A moment hierarchy for spins 1 on a 20-site fragment of the simple cubic lattice

All 20 sites have spin s = 1. H = Σ J Sᵢ·Sⱼ over 32 bonds:
J = 1 on 1–2, 1–6, 2–7, 3–4, 3–7, 3–11, 4–8, 4–12, 5–6, 5–9, 5–13, 6–7, 6–10, 6–14, 7–8, 7–15, 8–16, 9–10, 9–17, 10–18, 11–12, 11–15, 12–16, 13–14, 13–17, 14–15, 14–18, 14–19, 15–16, 15–20, 17–18, 19–20
It has 3.5×10⁹ states and 16 site symmetries. Enclose its ground-state energy E₀.

Bounds are rounded outwards (lower ones down, upper ones up). Gaps and percentages come from the printed bounds.

Luttinger–Tisza. As a matrix, J + diag(μ) ⪰ 0 for μ = 2 on {1,2,19,20}, 3 on {3,4,5,8…13,16,17,18} and 5 on {6,7,14,15}. Then H + ½Σ μSᵢ² is a sum of squares, and E₀ ≥ −½Σ μ s(s+1) = −½(4×2×2 + 12×3×2 + 4×5×2) ≥ −64.000. With s² instead, unentangled states have ⟨H⟩ ≥ −32.000.

Or split H into solvable pieces and their symmetry images, and add up the minima. S(A) sums the spins on the sites A:
  0.5 S₆·S(1,5,7,10,14) ≥ −0.5×1×(5 + 1) = −3; likewise S₇·S(2,3,6,8,15), S₁₄·S(6,13,15,18,19) and S₁₅·S(7,11,14,16,20)
  0.5 S₃·S(4,7,11) ≥ −0.5×1×(3 + 1) = −2 [8 images]
  0.5 S₄·S(3,8,12) ≥ −0.5×1×(3 + 1) = −2; likewise S₉·S(5,10,17), S₁₂·S(4,11,16) and S₁₇·S(9,13,18)
  0.5 S₁·S(2,6) ≥ −0.5×1×(2 + 1) = −1.5; likewise S₂·S(1,7), S₁₉·S(14,20) and S₂₀·S(15,19)
Pairs in several pieces get their full J: 2×0.5 = 1 on 1–2, 1–6, 3–4, 3–7, 3–11, 4–12, 6–7, 6–14 (and pairs equivalent by symmetry). So E₀ ≥ −4×3 − 8×2 − 4×2 − 4×1.5 = −42. Luttinger–Tisza's optimum would make 0.5 S₆·S(1,5,7,10,14) ≈ −5.0, below its minimum.

Singlets on 1–6, 2–7, 3–11, 4–12, 5–13, 8–16, 9–17, 10–18, 14–19, 15–20 give E₀ ≤ −10×2 = −20.

Matrix-product states of spin 0 keeping 10, 30 and 100 multiplets (2 s) certify E₀ ≤ −39.357, −39.408 and −39.408. From below, minimize ⟨H⟩ over moments that obey ⟨O†O⟩ ≥ 0 for O in a growing span of operators, and two commutator conditions that any ground state meets. Quadratics are Sᵢ·Sⱼ, Sᵢ×Sⱼ and the symmetric traceless tensors SᵢᵃSⱼᵇ (also with i = j). Gaps are relative to the best trial energy, −39.408:
  the identity and the 20 spins, which is Luttinger–Tisza with the best μ (38 moments, <0.1 s): E₀ ≥ −64.000, gap 62%
  + quadratics on the 32 bonds (356 moments, 0.1 s): E₀ ≥ −40.409, gap 2.5%
  + quadratics on 82 pairs within distance 2 (1149 moments, 0.9 s): E₀ ≥ −39.788, gap 0.96%
  + quadratics on all 190 pairs (2359 moments, 8 s): E₀ ≥ −39.711, gap 0.77%
  + ⟨[H, Sᵢ·Sⱼ×Sₖ]⟩ = 0 (2359 moments, 9 s): E₀ ≥ −39.692, gap 0.72%
  + ⟨[O†, [H, O]]⟩ ≥ 0 (2359 moments, 26 s): E₀ ≥ −39.616, gap 0.53%
So −1.9808 ≤ E₀/20 ≤ −1.9704. Entanglement gains at least −32 + 39.408 = 7.408, and the enclosure's width, 0.208, is 2.8% of that.

The quadratics gain 24.289 in reaching −39.711. That bound falls to −41.359 (7% of the gain lost) without Sᵢ·Sⱼ, falls to −47.951 (34% of the gain lost) without Sᵢ×Sⱼ and barely changes without the tensors.

Uncertified mean ⟨Sᵢ·Sⱼ⟩ in the last relaxation (trial state in brackets), for 50 of the 190 pairs:
  distance 1: −1.592 (−1.572) on 2 pairs like 1–2, −1.167 (−1.164) on 4 pairs like 1–6, −1.300 (−1.293) on 8 pairs like 3–4, −1.151 (−1.148) on 8 pairs like 3–7, −1.337 (−1.324) on 4 pairs like 3–11, −1.280 (−1.276) on 2 pairs like 4–12, −1.038 (−1.034) on 2 pairs like 6–7
  distance 2: 0.768 (0.779) on 8 pairs like 1–5
  distance 3: −0.749 (−0.767) on 8 pairs like 1–3
  distance 4: 0.664 (0.687) on 4 pairs like 1–4
The pieces' gap of 6.6% arises as the trial state's unrounded correlations give 0.5 S₆·S(1,5,7,10,14) ≈ −2.79 against −3, 0.5 S₃·S(4,7,11) ≈ −1.88 against −2, 0.5 S₄·S(3,8,12) ≈ −1.93 against −2 and 0.5 S₁·S(2,6) ≈ −1.37 against −1.5.

With ⟨H⟩ at most the trial energy, quadratics and commutators certify that in any ground state ⟨Sᵢ·Sⱼ⟩, averaged over the 2 pairs like 6–7, is in [−1.138, −0.857], out of [−2, 1]. Likewise S(S+1) ≤ 1.6, so the total spin is 0. As no loop is frustrated, Lieb–Mattis agrees.